A particle in a polyiamond of 45 triangles

·· ·· ·· ▲A ▼B ▲C ▼D ·· ·· ·· ··
·· ·· ▲E ▼F ▲G ▼H ▲I ▼J ▲K ·· ··
▼L ▲M ▼N ▲O ▼P ▲Q ▼R ▲S ▼T ▲U ··
▲V ▼W ▲X ▼Y ▲Z ▼a ▲b ▼c ▲d ▼e ▲f
▼g ▲h ▼i ▲j ▼k ▲l ▼m ▲n ▼o ▲p ··
·· ·· ·· ▼q ·· ▼r ·· ▼s ·· ·· ··

These equilateral triangles of side 1 are joined along their common edges. Bound the lowest eigenvalue λ₁ of the continuum −∇² with hard walls. Then enclose the next levels.

Bounds are rounded outwards (lower ones down, upper ones up), and the tabulated levels μ are rounded down. Gaps and ratios come from the printed bounds.

The area is 45√3/4, so Faber–Krahn gives λ₁ ≥ 0.9324. Along the three lattice directions, chord lengths ℓ are at most (6, 5, 5) in a; (5, 5, 5) in P, Q and R; (6, 5, 4) in W, X, Y, Z, b and c. Each chord costs at least π²/ℓ², |∇ψ|² is 2/3 of the three squared derivatives' sum, and no triangle, listed or not, has a smaller Σ1/ℓ² than the first, so λ₁ ≥ (2π²/3)(1/36 + 1/25 + 1/25) ≥ 0.7091.

Crouzeix–Raviart functions are linear on each triangle and match only at edge midpoints. Their lowest level μ obeys μu = 16u − 4s, where s sums u over the other edges of an edge's two triangles. By Collatz–Wielandt, the largest s/u for any positive u on the 56 inner edges bounds μ from below:

edge | u | s | s/u ≤
AB | 11 | 24 + 17 = 41 | 3.728
AF | 24 | 11 + 29 + 49 = 89 | 3.709
BC | 17 | 11 + 15 + 38 = 64 | 3.765
CD | 15 | 17 + 38 = 55 | 3.667
CH | 38 | 17 + 15 + 57 + 53 = 142 | 3.737
EF | 29 | 24 + 36 + 49 = 109 | 3.759
EN | 36 | 29 + 42 + 64 = 135 | 3.750
FG | 49 | 24 + 29 + 57 + 74 = 184 | 3.756
GH | 57 | 38 + 49 + 74 + 53 = 214 | 3.755
GP | 74 | 49 + 57 + 82 + 90 = 278 | 3.757
HI | 53 | 38 + 57 + 37 + 67 = 199 | 3.755
IJ | 37 | 53 + 67 + 17 = 137 | 3.703
IR | 67 | 53 + 37 + 87 + 74 = 251 | 3.747
JK | 17 | 37 + 26 = 63 | 3.706
KT | 26 | 17 + 53 + 27 = 97 | 3.731
LM | 21 | 42 + 37 = 79 | 3.762
MN | 42 | 36 + 21 + 37 + 64 = 158 | 3.762
MW | 37 | 21 + 42 + 26 + 50 = 139 | 3.757
NO | 64 | 36 + 42 + 82 + 81 = 241 | 3.766
OP | 82 | 74 + 64 + 81 + 90 = 309 | 3.769
OY | 81 | 64 + 82 + 72 + 87 = 305 | 3.766
PQ | 90 | 74 + 82 + 87 + 96 = 339 | 3.767
QR | 87 | 67 + 90 + 96 + 74 = 327 | 3.759
Qa | 96 | 90 + 87 + 94 + 91 = 362 | 3.771
RS | 74 | 67 + 87 + 53 + 71 = 278 | 3.757
ST | 53 | 26 + 74 + 71 + 27 = 198 | 3.736
Sc | 71 | 74 + 53 + 79 + 61 = 267 | 3.761
TU | 27 | 26 + 53 + 22 = 101 | 3.741
Ue | 22 | 27 + 38 + 16 = 81 | 3.682
VW | 26 | 37 + 10 + 50 = 97 | 3.731
Vg | 10 | 26 + 11 = 37 | 3.700
WX | 50 | 37 + 26 + 72 + 52 = 187 | 3.740
XY | 72 | 81 + 50 + 52 + 87 = 270 | 3.750
Xi | 52 | 50 + 72 + 29 + 43 = 194 | 3.731
YZ | 87 | 81 + 72 + 94 + 79 = 326 | 3.748
Za | 94 | 96 + 87 + 79 + 91 = 353 | 3.756
Zk | 79 | 87 + 94 + 55 + 59 = 295 | 3.735
ab | 91 | 96 + 94 + 79 + 74 = 343 | 3.770
bc | 79 | 71 + 91 + 74 + 61 = 297 | 3.760
bm | 74 | 91 + 79 + 57 + 51 = 278 | 3.757
cd | 61 | 71 + 79 + 38 + 42 = 230 | 3.771
de | 38 | 22 + 61 + 42 + 16 = 141 | 3.711
do | 42 | 61 + 38 + 37 + 21 = 157 | 3.739
ef | 16 | 22 + 38 = 60 | 3.750
gh | 11 | 10 + 29 = 39 | 3.546
hi | 29 | 52 + 11 + 43 = 106 | 3.656
ij | 43 | 52 + 29 + 55 + 26 = 162 | 3.768
jk | 55 | 79 + 43 + 26 + 59 = 207 | 3.764
jq | 26 | 43 + 55 = 98 | 3.770
kl | 59 | 79 + 55 + 57 + 31 = 222 | 3.763
lm | 57 | 74 + 59 + 31 + 51 = 215 | 3.772
lr | 31 | 59 + 57 = 116 | 3.742
mn | 51 | 74 + 57 + 37 + 24 = 192 | 3.765
no | 37 | 42 + 51 + 24 + 21 = 138 | 3.730
ns | 24 | 51 + 37 = 88 | 3.667
op | 21 | 42 + 37 = 79 | 3.762

So μ ≥ 16 − 4×215/57 = 52/57, from lm. Liu's bound 1/λ₁ ≤ 1/μ + (0.1893h)² allows for what such functions miss on triangles of side h. With h = 1 it gives λ₁ ≥ 0.8834. From above, take a continuous piecewise linear ψ with these values on the lattice with h = 1/2, where dots lie on the wall:

                 ·   ·   ·   ·   ·
               ·   3   3   2   ·
             ·   5   7   6   ·   ·   ·
           ·   6  10  11  10   7   4   ·
 ·   ·   ·   7  12  15  16  14  10   5   ·
   ·   2   7  13  17  19  18  15  11   5   ·
     ·   6  12  17  20  20  18  14   9   4   ·
   ·   4   9  14  17  19  18  15  11   6   2   ·
 ·   2   6   9  12  14  14  13  10   6   ·   ·   ·
   ·   2   4   7   8   9   8   7   5   2   ·
     ·   ·   ·   3   ·   3   ·   2   ·   ·   ·
               ·   ·   ·   ·   ·   ·
                 ·       ·       ·

With Σψ² = 7995 and Σψψ′ = 22231 over neighbouring pairs, λ₁ ≤ 32(23985 − 22231)/(23985 + 22231) ≤ 1.215. On finer meshes, the same two methods give:

h | edges | μ | lower | upper | gap/upper | time
1/2 | 247 | 1.0716 | 1.061 | 1.205 | 12% | 20 ms
1/4 | 1034 | 1.1069 | 1.104 | 1.159 | 4.7% | 30 ms
1/8 | 4228 | 1.1209 | 1.120 | 1.142 | 1.9% | 80 ms
1/16 | 17096 | 1.1266 | 1.1264 | 1.1351 | 0.77% | 1.8 s (also bounding λ₂ to λ₉)

The finest mesh also proves λ₂ ≥ ρ = 2.53. For a normalized trial state u of energy Λ < ρ and a field σ with div σ = −Λu, let η² = ∫|σ − ∇u|². Lehmann–Goerisch gives 1/λ₁ ≤ 1/Λ + ρη²/(Λ²(ρ − Λ)).

degree | triangles | η² | lower | upper Λ | gap/upper | time
2 | 180 | 0.016 | 1.113 | 1.1421 | 2.5% | 20 ms
4 | 180 | 0.00414 | 1.1258 | 1.1333 | 0.66% | 40 ms
2 | 340, graded | 0.00211 | 1.1287 | 1.1326 | 0.34% | 30 ms
4 | 500, graded | 1.93×10⁻⁵ | 1.130702 | 1.1307378 | 0.0032% | 90 ms

With λ₆ ≥ 5.58 and five trial states of degree 4, the matrix form of the same bound gives:

level | Liu, h = 1/16 | lower | upper | upper over λ₁'s
2 | 2.537 | 2.54415 | 2.54424 | 2.25
3 | 2.981 | 2.99517 | 2.99545 | 2.65
4 | 4.545 | 4.55768 | 4.55811 | 4.03
5 | 5.059 | 5.0770 | 5.0785 | 4.49